Boundary terms in a cluster bound for the Hubbard model on the body-centred cubic lattice at n = 1

Spin-½ electrons move on an infinite three-dimensional lattice. The bond vectors, in the lattice basis, are (1,0,0), (0,1,0), (0,0,1), (1,1,1). Each site has eight bonds.

  H = −Σ_bonds t T_ij + Σ_sites (U/2) q_i²,

with T_ij = Σ_σ (c†_iσ c_jσ + h.c.) and q_i = n_i − 1. Here t = 1 and U = 3. There is n = 1 electron per site, and e is the ground-state energy per site.

Take the cluster 000 001 011 012, with sites numbered 1 to 4 in that order. Sites are named by position, so 100 is the site at (1,0,0). Which equalities between the means of equivalent operators raise its lower bound on e most, starting from equal weights?

Bounds are rounded outwards (lower ones down, upper ones up). Gaps and percentages come from the printed numbers.

Averaging a ground state over the lattice's symmetries keeps its energy and gives equivalent terms equal means. So if a cluster operator h has the same total coefficient, for each type of term, as one cell of H, then e = ⟨h⟩, which is at least the lowest level λ of h over all sectors of particle number and Sᶻ. Particle–hole symmetry makes a chemical potential unnecessary. A cluster's means refer to the lowest state of h, or to a mixture if there are several. The cluster has the bonds 12 23 34. Equal weights give
  h = −(4/3)(T_12 + T_23 + T_34) + 0.375(q_1² + q_2² + q_3² + q_4²),
and e ≥ −5.2567. The largest sector has 36 states. Some of the means that should agree are (uncertified)
  q_1² 0.433, q_2² 0.451;
  T_12 1.775, T_23 0.889.

Upper bounds come from trial states. Uncorrelated sites, filled at random so as to minimize just the on-site terms, have energy 0. A Hartree–Fock state in a doubled cell (local spins up to 0.26, hardly any net spin) gives e ≤ −1.3920. Separate rods holding 7/12 of the bonds, in matrix-product states of bond dimension 50, give e ≤ −0.9713. A gap is the distance from a lower bound to −1.3920, relative to the energy 1.3920 gained over the uncorrelated sites.

If operators F and G are equivalent in the lattice, a multiple of F − G may be added to h, and the best one forces ⟨F⟩ = ⟨G⟩. Below, operators are averaged over the permutations generated by (1 4)(2 3). We write S_i for the spin at i, P_ij = c†_i↑ c†_i↓ c_j↓ c_j↑ + h.c. and Y_ij = Σ_σ (c†_iσ c_jσ + h.c.)(n_i,−σ − n_j,−σ)². For the five types of operator whose means disagree most, among simple ones on up to three orbitals, imposing just the most violated relation gives
  Y_12 − Y_23, with mean 1.061: e ≥ −4.9676;
  T_12 − T_23, with mean 0.886: e ≥ −4.9697;
  q_2² T_34 − q_1² T_23, with mean 0.410: e ≥ −5.0840;
  S_2·S_3 − S_1·S_2, with mean 0.258: e ≥ −5.0106;
  P_12 − P_23, with mean 0.256: e ≥ −5.0561.
Each step below makes such trials and keeps the best, reoptimizing all coefficients. An arrow is a translation, and ~ another symmetry.
step | F | G | their sites | ⟨F⟩, ⟨G⟩ before | both after | lower bound | its rise as a share of the starting gap
1 | Y_12 | Y_23 | 000 001 ~ 001 011 | 1.601, 0.540 | 1.061 | −4.9676 | 7.5%
2 | q_2² q_3² | q_1² q_2² | 001 011 ~ 000 001 | 0.283, 0.241 | 0.266 | −4.9444 | 0.6%
3 | q_2² | q_1² | 001 → 000 | 0.451, 0.447 | 0.450 | −4.9442 | 0.01%

Steps 1 and 2 bring in operators that h did not contain. Rounded to three decimals, the final certificate adds to h
  0.667(Y_12 − Y_23) + 0.937(q_2² q_3² − q_1² q_2²) + 0.097(q_2² − q_1²).
With 0, 1, 2, … electrons the lowest levels are about 1.50, −1.32, −3.99, −4.53, −4.944, −4.53, −3.99, −1.32, 1.50. The proved minimum gives e ≥ −4.9442.

Optimizing the weights of H's terms imposes 2 relations and gives −4.9442. Whole families, with X_ij = Σ_σ (c†_iσ c_jσ + h.c.)(n_i,−σ − ½), add next to nothing to that. The trials were of q_i q_j, S_i·S_j, P_ij, X_ij, Y_ij, q_i² q_j², q_k² T_ij and q_k² S_i·S_j, alone and in combination.

The gap 3.5522 of the best bound splits among the terms of H by the difference of their uncertified means:
term | coefficient per site | mean in the bound | in the best trial state | part of the gap
q_i² | 1.5 | 0.4502 | 0.3596 | −0.136
T_ij | −4 | 1.4049 | 0.4829 | 3.688

Result: −4.9442 ≤ e ≤ −1.3920, a gap of 255%. The lower bound comes from step 3, as worked above.